The best order of 6 unequal ions in a linear harmonic trap

6 classical particles move on the x axis: 3 of kind A (charge q = 1, trap energy 0.5x² − 0.2x) and 3 of kind B (charge q = 3, trap energy 1.5x² − 0.3x). A pair at distance r adds qq′/r. Find the order in the ground state, and enclose its energy E₀.

Bounds, including the cost of other orders, are rounded outwards (lower ones down, upper ones up), and the closest rival's energy down and its slack up. Percentages come from the printed bounds.

In a fixed order each pair energy is convex in x′ − x, so it lies above its tangent at trial positions, a constant force qq′/r². The particles then decouple. With G the net force on one from the others and the linear term, minimizing kx²/2 − Gx, where k = q, gives E ≥ E_trial − Σ (kx − G)²/(2k) for that whole order. Take ABBBAA at −2.64, −1.45, −0.11, 1.18, 2.23, 3.05. For each later particle, a row gives the distance, the pair energy and the force on that particle.
A₁ | 1.19, 2.521, 2.118 | 2.53, 1.1858, 0.469 | 3.82, 0.7853, 0.206 | 4.87, 0.2053, 0.042 | 5.69, 0.1757, 0.031
B₂ | 1.34, 6.7164, 5.012 | 2.63, 3.4221, 1.301 | 3.68, 0.8152, 0.222 | 4.5, 0.6667, 0.148
B₃ | 1.29, 6.9767, 5.408 | 2.34, 1.2821, 0.548 | 3.16, 0.9494, 0.3
B₄ | 1.05, 2.8571, 2.721 | 1.87, 1.6043, 0.858
A₅ | 0.82, 1.2195, 1.487
particle | G | kx | slack
A₁ | −2.666 | −2.64 | 0.00034
B₂ | −4.265 | −4.35 | 0.0012
B₃ | −0.475 | −0.33 | 0.0035
B₄ | 3.636 | 3.54 | 0.0015
A₅ | 2.246 | 2.23 | 0.00013
A₆ | 3.024 | 3.05 | 0.00034
The rows' pair energies sum to 4.8731 + 11.6204 + 9.2082 + 4.4614 + 1.2195, and the trap adds 15.4690. The minimum for ABBBAA is therefore in [46.8445, 46.8517].

trial for ABBBAA | lower | upper | gap/E₀
equal spacing 1.1 from −2.35, matched to the equilibrium | 42.3 | 47.9 | 12%
equilibrium rounded to 0.1 | 46.75 | 46.88 | 0.28%
equilibrium rounded to 0.01 | 46.8445 | 46.8517 | 0.015%
equilibrium rounded to 0.001 | 46.850878 | 46.850927 | 0.00010%

The closest rival, BBBAAA, taken at −1.99, −0.59, 0.7, 1.66, 2.34, 3.13, has the unbalanced forces −0.065, 0.095, −0.027, −0.012, 0.045, −0.026, so it can't go below its energy less its slack, 46.970 − 0.004 = 46.966. Certifying all 20 orders at their equilibria, in interval arithmetic, took 0.05 s. The table has the lowest 14 and the highest two.
rank | order | spacings | E, at least
1 | ABBBAA | 1.20, 1.33, 1.30, 1.05, 0.82 | 46.850921
2 | BBBAAA | 1.41, 1.29, 0.96, 0.68, 0.78 | 46.969
3 | BBABAA | 1.40, 0.92, 0.92, 1.03, 0.81 | 47.209
4 | BABBAA | 1.01, 0.94, 1.29, 1.05, 0.81 | 47.233
5 | ABBABA | 1.19, 1.32, 0.93, 0.95, 1.21 | 47.279
6 | AABBBA | 0.80, 1.02, 1.29, 1.33, 1.23 | 47.294
7 | ABABBA | 1.18, 0.95, 0.92, 1.32, 1.23 | 47.416
8 | BABABA | 1.01, 0.93, 0.92, 0.94, 1.21 | 47.672
9 | BBAABA | 1.39, 0.90, 0.60, 0.91, 1.20 | 47.743
10 | BAABBA | 0.98, 0.61, 0.89, 1.31, 1.22 | 47.90
11 | AABBAB | 0.80, 1.02, 1.28, 0.95, 1.00 | 48.00
12 | ABBAAB | 1.19, 1.31, 0.90, 0.61, 0.96 | 48.09
13 | ABABAB | 1.18, 0.95, 0.91, 0.94, 0.99 | 48.13
14 | AABABB | 0.80, 1.01, 0.92, 0.91, 1.39 | 48.25
19 | BAABAB | 0.98, 0.61, 0.88, 0.93, 0.99 | 48.63
20 | BAAABB | 0.96, 0.59, 0.58, 0.87, 1.37 | 49.01
The first equilibrium's energy is at most 46.850922. So 46.850921 ≤ E₀ ≤ 46.850922, and the ground state is ABBBAA. Any other order costs at least 0.11 more, about 0.23% of E₀.